Keeping one direction of a positive remainder for a quadratic-plus-quartic potential in three dimensions

(a) A particle in three dimensions has H = −∇² + V with V = r⁴/2 + r²/4 (ħ²/2m = 1). E₀ is its lowest energy. Compare V with a solvable potential, then improve that bound by the Cauchy–Schwarz inequality.
(b) As in (a), with V = r⁴ + r²/4.
(c) As in (a), with V = 2r⁴ + r²/4.

Bounds are rounded outwards (lower ones down, upper ones up). Percentages come from the rounded numbers as printed.

(a) The ground state has no node, so work among radial states. Here ∇²ψ = ψ″ + 2ψ′/r, with weight r².

With the harmonic potential V₀ = 9r²/4, H₀ has levels eₙ = (3/2)(4n + 3). It has φ = e^(−3r²/4) at energy e₀ = 9/2 and a gap Δ = 6 above it. The remainder P = V − V₀ + 2 is nonnegative,
  V − V₀ + 2 = r⁴/2 − 2r² + 2 = (1/2)(r² − 2)² ≥ 0
and dropping it gives E₀ ≥ 9/2 − 2 = 5/2.

Keep instead P ≥ |Pφ⟩⟨Pφ|/⟨P⟩ and H₀ ≥ e₀ + Δ(1 − |φ⟩⟨φ|). Their sum exceeds e₀ by at least the lower eigenvalue δ of a 2 × 2 matrix on the span of φ and Pφ, with trace Δ + ⟨P²⟩/⟨P⟩ and determinant Δ⟨P⟩. Averaging over the normalized φ², ⟨rⁿ⁺²⟩/⟨rⁿ⟩ = (n + 3)/3, so ⟨r²⟩ = 1, ⟨r⁴⟩ = 5/3, ⟨r⁶⟩ = 35/9 and ⟨r⁸⟩ = 35/3. Then
  ⟨P⟩ = ⟨r⁴/2 − 2r² + 2⟩ = 5/6 − 2 + 2 = 5/6
  ⟨P²⟩ = ⟨r⁸/4 − 2r⁶ + 6r⁴ − 8r² + 4⟩ = 35/12 − 70/9 + 10 − 8 + 4 = 41/36
  trace = 6 + (41/36)/(5/6) = 221/30 and determinant = 5
so E₀ ≥ 5/2 + δ = 5/2 + 221/60 − √((221/60)² − 5) > 3.2563. From above, φ itself gives E₀ ≤ 5/2 + 5/6 = 10/3 < 3.3334.

Take ψ = (1 + r²/2)φ with φ = e^(−r²), so that ψ′/φ = −r³ − r. Averaging over the normalized φ², ⟨rⁿ⁺²⟩/⟨rⁿ⟩ = (n + 3)/4, so ⟨r²⟩ = 3/4, ⟨r⁴⟩ = 15/16, ⟨r⁶⟩ = 105/64 and ⟨r⁸⟩ = 945/256. Then
  norm = ⟨r⁴/4 + r² + 1⟩ = 15/64 + 3/4 + 1 = 127/64
  kinetic = ⟨r⁶ + 2r⁴ + r²⟩ = 105/64 + 15/8 + 3/4 = 273/64
  potential = ⟨r⁸/8 + 9r⁶/16 + 3r⁴/4 + r²/4⟩ = 945/2048 + 945/1024 + 45/64 + 3/16 = 4659/2048
and E₀ ≤ (273/64 + 4659/2048)/(127/64) = 13395/4064 < 3.2961.

So 3.2563 ≤ E₀ ≤ 3.2961, a gap of 1.2% of the zero-point energy. Numerically (uncertified) E₀ ≈ 3.29287. On the same scale the lower bounds 2.5000 and 3.2563 miss it by 24% and 1.1%, and the upper bounds 3.3334 and 3.2961 by 1.2% and 0.098%. The projection recovers 95% of what dropping P lost.

(b) With the harmonic potential V₀ = 4r², H₀ has levels eₙ = 2(4n + 3). It has φ = e^(−r²) at energy e₀ = 6 and a gap Δ = 8 above it. The remainder P = V − V₀ + 225/64 is nonnegative,
  V − V₀ + 225/64 = r⁴ − 15r²/4 + 225/64 = (r² − 15/8)² ≥ 0
and dropping it gives E₀ ≥ 6 − 225/64 = 159/64.

Averaging over the normalized φ², ⟨rⁿ⁺²⟩/⟨rⁿ⟩ = (n + 3)/4, so ⟨r²⟩ = 3/4, ⟨r⁴⟩ = 15/16, ⟨r⁶⟩ = 105/64 and ⟨r⁸⟩ = 945/256. Then
  ⟨P⟩ = ⟨r⁴ − 15r²/4 + 225/64⟩ = 15/16 − 45/16 + 225/64 = 105/64
  ⟨P²⟩ = ⟨r⁸ − 15r⁶/2 + 675r⁴/32 − 3375r²/128 + 50625/4096⟩ = 945/256 − 1575/128 + 10125/512 − 10125/512 + 50625/4096 = 15345/4096
  trace = 8 + (15345/4096)/(105/64) = 4607/448 and determinant = 105/8
so E₀ ≥ 159/64 + δ = 159/64 + 4607/896 − √((4607/896)² − 105/8) > 3.977. From above, φ itself gives E₀ ≤ 159/64 + 105/64 = 33/8 = 4.125.

Take ψ = (1 + r²/2)φ with φ = e^(−9r²/8), so that ψ′/φ = −9r³/8 − 5r/4. Averaging over the normalized φ², ⟨rⁿ⁺²⟩/⟨rⁿ⟩ = 2(n + 3)/9, so ⟨r²⟩ = 2/3, ⟨r⁴⟩ = 20/27, ⟨r⁶⟩ = 280/243 and ⟨r⁸⟩ = 560/243. Then
  norm = ⟨r⁴/4 + r² + 1⟩ = 5/27 + 2/3 + 1 = 50/27
  kinetic = ⟨81r⁶/64 + 45r⁴/16 + 25r²/16⟩ = 35/24 + 25/12 + 25/24 = 55/12
  potential = ⟨r⁸/4 + 17r⁶/16 + 5r⁴/4 + r²/4⟩ = 140/243 + 595/486 + 25/27 + 1/6 = 703/243
and E₀ ≤ (55/12 + 703/243)/(50/27) = 7267/1800 < 4.038.

So 3.977 ≤ E₀ ≤ 4.038, a gap of 1.5% of the zero-point energy. Numerically (uncertified) E₀ ≈ 4.0216. On the same scale the lower bounds 2.484 and 3.977 miss it by 38% and 1.1%, and the upper bounds 4.125 and 4.038 by 2.6% and 0.41%. The projection recovers 97% of what dropping P lost.

(c) With the harmonic potential V₀ = 25r²/4, H₀ has levels eₙ = (5/2)(4n + 3). It has φ = e^(−5r²/4) at energy e₀ = 15/2 and a gap Δ = 10 above it. The remainder P = V − V₀ + 9/2 is nonnegative,
  V − V₀ + 9/2 = 2r⁴ − 6r² + 9/2 = 2(r² − 3/2)² ≥ 0
and dropping it gives E₀ ≥ 15/2 − 9/2 = 3.

Averaging over the normalized φ², ⟨rⁿ⁺²⟩/⟨rⁿ⟩ = (n + 3)/5, so ⟨r²⟩ = 3/5, ⟨r⁴⟩ = 3/5, ⟨r⁶⟩ = 21/25 and ⟨r⁸⟩ = 189/125. Then
  ⟨P⟩ = ⟨2r⁴ − 6r² + 9/2⟩ = 6/5 − 18/5 + 9/2 = 21/10
  ⟨P²⟩ = ⟨4r⁸ − 24r⁶ + 54r⁴ − 54r² + 81/4⟩ = 756/125 − 504/25 + 162/5 − 162/5 + 81/4 = 3069/500
  trace = 10 + (3069/500)/(21/10) = 4523/350 and determinant = 21
so E₀ ≥ 3 + δ = 3 + 4523/700 − √((4523/700)² − 21) > 4.906. From above, φ itself gives E₀ ≤ 3 + 21/10 = 51/10 = 5.1.

Take ψ = (1 + r²)φ with φ = e^(−3r²/2), so that ψ′/φ = −3r³ − r. Averaging over the normalized φ², ⟨rⁿ⁺²⟩/⟨rⁿ⟩ = (n + 3)/6, so ⟨r²⟩ = 1/2, ⟨r⁴⟩ = 5/12, ⟨r⁶⟩ = 35/72 and ⟨r⁸⟩ = 35/48. Then
  norm = ⟨r⁴ + 2r² + 1⟩ = 5/12 + 1 + 1 = 29/12
  kinetic = ⟨9r⁶ + 6r⁴ + r²⟩ = 35/8 + 5/2 + 1/2 = 59/8
  potential = ⟨2r⁸ + 17r⁶/4 + 5r⁴/2 + r²/4⟩ = 35/24 + 595/288 + 25/24 + 1/8 = 1351/288
and E₀ ≤ (59/8 + 1351/288)/(29/12) = 3475/696 < 4.993.

So 4.906 ≤ E₀ ≤ 4.993, a gap of 1.8% of the zero-point energy. Numerically (uncertified) E₀ ≈ 4.9644. On the same scale the lower bounds 3.000 and 4.906 miss it by 40% and 1.2%, and the upper bounds 5.100 and 4.993 by 2.7% and 0.58%. The projection recovers 97% of what dropping P lost.